A sum of squares for a multi-spin Ising model in a transverse field on an infinite decorated chain of three sites per cell

Each site has a spin ½ with Pauli matrices X, Y, Z, and a string is a product of these. H is the sum of h over all shifts of the site numbers by multiples of 3. Enclose the ground-state energy per cell, e₀, for
  (a) h = −Z₁Z₂Z₃ − Z₂Z₃Z₆ − Z₃Z₄Z₆ − 2X₁ − 2X₂ − 2X₃
  (b) h = −Z₁Z₂Z₃ − Z₂Z₃Z₆ − Z₃Z₄Z₆ − X₁ − X₂ − X₃
  (c) h = −Z₁Z₂Z₃ − Z₂Z₃Z₆ + 3Z₃Z₄Z₆ − 4X₁ − 2X₂ − 2X₃

Bounds are rounded outwards (lower ones down, upper ones up). Unless stated otherwise, percentages come from the rounded numbers as printed.

(a) Giving each term its own lowest eigenvalue, e₀ ≥ −9. The aim is to write the energy as a constant plus squares A†A, whose means cannot be negative. H is unchanged by shifts. Average the ground state over them, and write ≃ between operators that then have equal means. In A†A, two strings with real coefficients leave a cross term only if they commute, and a relative factor i reverses that. Take
  A₁ = 3 − 2Z₃Z₄Z₆ − 3X₄ + iZ₃Z₄Y₆
    A₁†A₁ = 23 − 12Z₃Z₄Z₆ − 18X₄ − 4X₆ − 6Z₃Y₄Y₆ ≃ 23 − 12Z₃Z₄Z₆ − 18X₁ − 4X₃ − 6Z₃Y₄Y₆
  A₂ = 5X₅ − 6X₆ − 3iZ₃Y₄Z₆ − 2iZ₂Z₃Y₆
    A₂†A₂ = 74 − 60X₅X₆ + 36Z₃Y₄Y₆ − 24Z₂Z₃Z₆ ≃ 74 − 60X₂X₃ + 36Z₃Y₄Y₆ − 24Z₂Z₃Z₆
  A₃ = 12 − 3Z₁Z₂Z₃ − 2Z₂Z₃Z₆ − 6X₂ − 5X₃
    A₃² = 218 − 72Z₁Z₂Z₃ − 48Z₂Z₃Z₆ − 144X₂ − 120X₃ + 12Z₁Z₆ + 60X₂X₃
  A₄ = 3 − 3X₁ − Z₁Z₆
    A₄² = 19 − 18X₁ − 6Z₁Z₆
Let W = 6A₁†A₁ + A₂†A₂ + A₃² + 2A₄², and compare it with the energy term by term:
operator | coefficient in W | in 72h
Z₁Z₂Z₃ | −72 | −72
Z₂Z₃Z₆ | −24 − 48 = −72 | −72
Z₃Z₄Z₆ | 6·(−12) = −72 | −72
X₁ | 6·(−18) + 2·(−18) = −144 | −144
X₂ | −144 | −144
X₃ | 6·(−4) − 120 = −144 | −144
Z₃Y₄Y₆ | 6·(−6) + 36 = 0 | 0
X₂X₃ | −60 + 60 = 0 | 0
Z₁Z₆ | 12 + 2·(−6) = 0 | 0
1 | 6·23 + 74 + 218 + 2·19 = 468 | 0
So 72h ≃ W − 468. As ⟨W⟩ ≥ 0, e₀ ≥ −13/2 = −6.5.

For an upper bound, take the state (unnormalized, with Z = 1 on ↑), repeated every three sites:
  6|↑↑↑⟩ + 5|↑↑↓⟩ + 5|↑↓↑⟩ + 6|↑↓↓⟩ + 5|↓↑↑⟩ + 6|↓↑↓⟩ + 6|↓↓↑⟩ + 5|↓↓↓⟩ on sites 1, 2 and 3, with ⟨X₁⟩ = ⟨X₂⟩ = ⟨X₃⟩ = 60/61, ⟨Z₃⟩ = ⟨Z₁Z₃⟩ = ⟨Z₂Z₃⟩ = 0, ⟨Z₁Z₂Z₃⟩ = 11/61
A term's mean is the product of its parts' means in the blocks. This gives ⟨h⟩ = −11/61 − 2·(60/61) − 2·(60/61) − 2·(60/61) = −371/61 ≤ −6.0819.

Hence −6.5 ≤ e₀ ≤ −6.0819, a gap of 6.9% of the trial energy's depth below the spectrum's mean (at 0). A ring of 12 sites gives −6.259 (uncertified). Of the unrounded lower bound's slack in that ring, in shares rounded to add up, the squares in turn hold 24%, 39%, 23%, 14%.

(b) Term by term, e₀ ≥ −6. Average as before. Take
  A₁ = 3 − 2X₁ − 2Z₁Z₆
    A₁² = 17 − 12X₁ − 12Z₁Z₆
  A₂ = 3 − 3Z₃Z₄Z₆ − 2X₄ + iZ₃Z₄Y₆
    A₂†A₂ = 23 − 18Z₃Z₄Z₆ − 12X₄ − 6X₆ − 4Z₃Y₄Y₆ ≃ 23 − 18Z₃Z₄Z₆ − 12X₁ − 6X₃ − 4Z₃Y₄Y₆
  A₃ = 2X₅ − 3X₆ − iZ₃Y₄Z₆ − 2iZ₂Z₃Y₆
    A₃†A₃ = 18 − 12X₅X₆ + 6Z₃Y₄Y₆ − 12Z₂Z₃Z₆ ≃ 18 − 12X₂X₃ + 6Z₃Y₄Y₆ − 12Z₂Z₃Z₆
  A₄ = 6 − 3Z₁Z₂Z₃ − 2Z₂Z₃Z₆ − 3X₂ − 2X₃
    A₄² = 62 − 36Z₁Z₂Z₃ − 24Z₂Z₃Z₆ − 36X₂ − 24X₃ + 12Z₁Z₆ + 12X₂X₃
Let W = A₁² + 2A₂†A₂ + A₃†A₃ + A₄²:
operator | in W | in 36h
Z₁Z₂Z₃ | −36 | −36
Z₂Z₃Z₆ | −12 − 24 = −36 | −36
Z₃Z₄Z₆ | 2·(−18) = −36 | −36
X₁ | −12 + 2·(−12) = −36 | −36
X₂ | −36 | −36
X₃ | 2·(−6) − 24 = −36 | −36
Z₁Z₆ | −12 + 12 = 0 | 0
Z₃Y₄Y₆ | 2·(−4) + 6 = −2 | 0
X₂X₃ | −12 + 12 = 0 | 0
1 | 17 + 2·23 + 18 + 62 = 143 | 0
So 36h ≃ W − 143 + 2Z₃Y₄Y₆. As ⟨W⟩ ≥ 0 and no string's mean exceeds 1 in size, e₀ ≥ (−143 − 2)/36 = −145/36 ≥ −4.0278.

For an upper bound, take these blocks side by side, repeated every three sites:
  4|↑⟩ + |↓⟩ on site 1, with ⟨X₁⟩ = 8/17, ⟨Z₁⟩ = 15/17
  7|↑↑⟩ + |↑↓⟩ + 2|↓↑⟩ on sites 2 and 3, with ⟨X₂⟩ = 14/27, ⟨X₃⟩ = 7/27, ⟨Z₃⟩ = 26/27, ⟨Z₂Z₃⟩ = 22/27
This gives ⟨h⟩ = −(15/17)·(22/27) − (22/27)·(26/27) − (26/27)·(15/17)·(26/27) − 8/17 − 14/27 − 7/27 ≤ −3.5701.

Hence −4.0278 ≤ e₀ ≤ −3.5701, a gap of 13% of the trial energy's depth below the spectrum's mean (at 0). A ring of 12 sites gives −3.651. The squares hold 11%, 20%, 33%, 23%, and the leftover terms 13%.

(c) Term by term, e₀ ≥ −13. Average as before. Take
  A₁ = 6 + 2Z₃Z₄Z₆ − Z₄Z₅Z₆ − 4X₄ − 2X₆
    A₁² = 61 + 24Z₃Z₄Z₆ − 12Z₄Z₅Z₆ − 48X₄ − 24X₆ − 4Z₃Z₅ + 16X₄X₆ ≃ 61 + 24Z₃Z₄Z₆ − 12Z₁Z₂Z₃ − 48X₁ − 24X₃ − 4Z₃Z₅ + 16X₁X₃
  A₂ = 2 − 2X₅ + Z₃Z₅
    A₂² = 9 − 8X₅ + 4Z₃Z₅ ≃ 9 − 8X₂ + 4Z₃Z₅
  A₃ = 5 − 3Z₂Z₃Z₆ − 4X₂
    A₃² = 50 − 30Z₂Z₃Z₆ − 40X₂
  A₄ = 4X₁ − 5X₃ + 3iY₃Z₄Z₆
    A₄†A₄ = 50 − 40X₁X₃ + 30Z₃Z₄Z₆
Let W = 5A₁² + 5A₂² + 2A₃² + 2A₄†A₄:
operator | in W | in 60h
Z₁Z₂Z₃ | 5·(−12) = −60 | −60
Z₂Z₃Z₆ | 2·(−30) = −60 | −60
Z₃Z₄Z₆ | 5·24 + 2·30 = 180 | 180
X₁ | 5·(−48) = −240 | −240
X₂ | 5·(−8) + 2·(−40) = −120 | −120
X₃ | 5·(−24) = −120 | −120
Z₃Z₅ | 5·(−4) + 5·4 = 0 | 0
X₁X₃ | 5·16 + 2·(−40) = 0 | 0
1 | 5·61 + 5·9 + 2·50 + 2·50 = 550 | 0
So 60h ≃ W − 550. Thus e₀ ≥ −55/6 ≥ −9.1667.

For an upper bound, start from the state with X₁ = X₂ = X₃ = 1, repeated every three sites. With c = cos θ and s = sin θ, U = exp(iθG/2) has U†PU = cP + i·sPG if P anticommutes with G. Apply U, with all its repeats, in turn for
  G = Z₃Y₄Z₆, c₁ = 12/13, s₁ = −5/13
  G = Y₂Z₃Z₆, c₂ = 40/41, s₂ = 9/41
Only products of the fixed strings have nonzero means in the starting state, so ⟨Z₁Z₂Z₃⟩ = 0, ⟨Z₂Z₃Z₆⟩ = s₂ = 9/41, ⟨Z₃Z₄Z₆⟩ = s₁ = −5/13, ⟨X₁⟩ = c₁ = 12/13, ⟨X₂⟩ = c₂ = 40/41, ⟨X₃⟩ = c₁²c₂² = 230400/284089. This gives ⟨h⟩ = −9/41 + 3·(−5/13) − 4·(12/13) − 2·(40/41) − 2·(230400/284089) ≤ −8.6389.

Hence −9.1667 ≤ e₀ ≤ −8.6389, a gap of 6.1% of the trial energy's depth below the spectrum's mean (at 0). A ring of 12 sites gives −8.734. The squares hold 20%, 15%, 41%, 24%.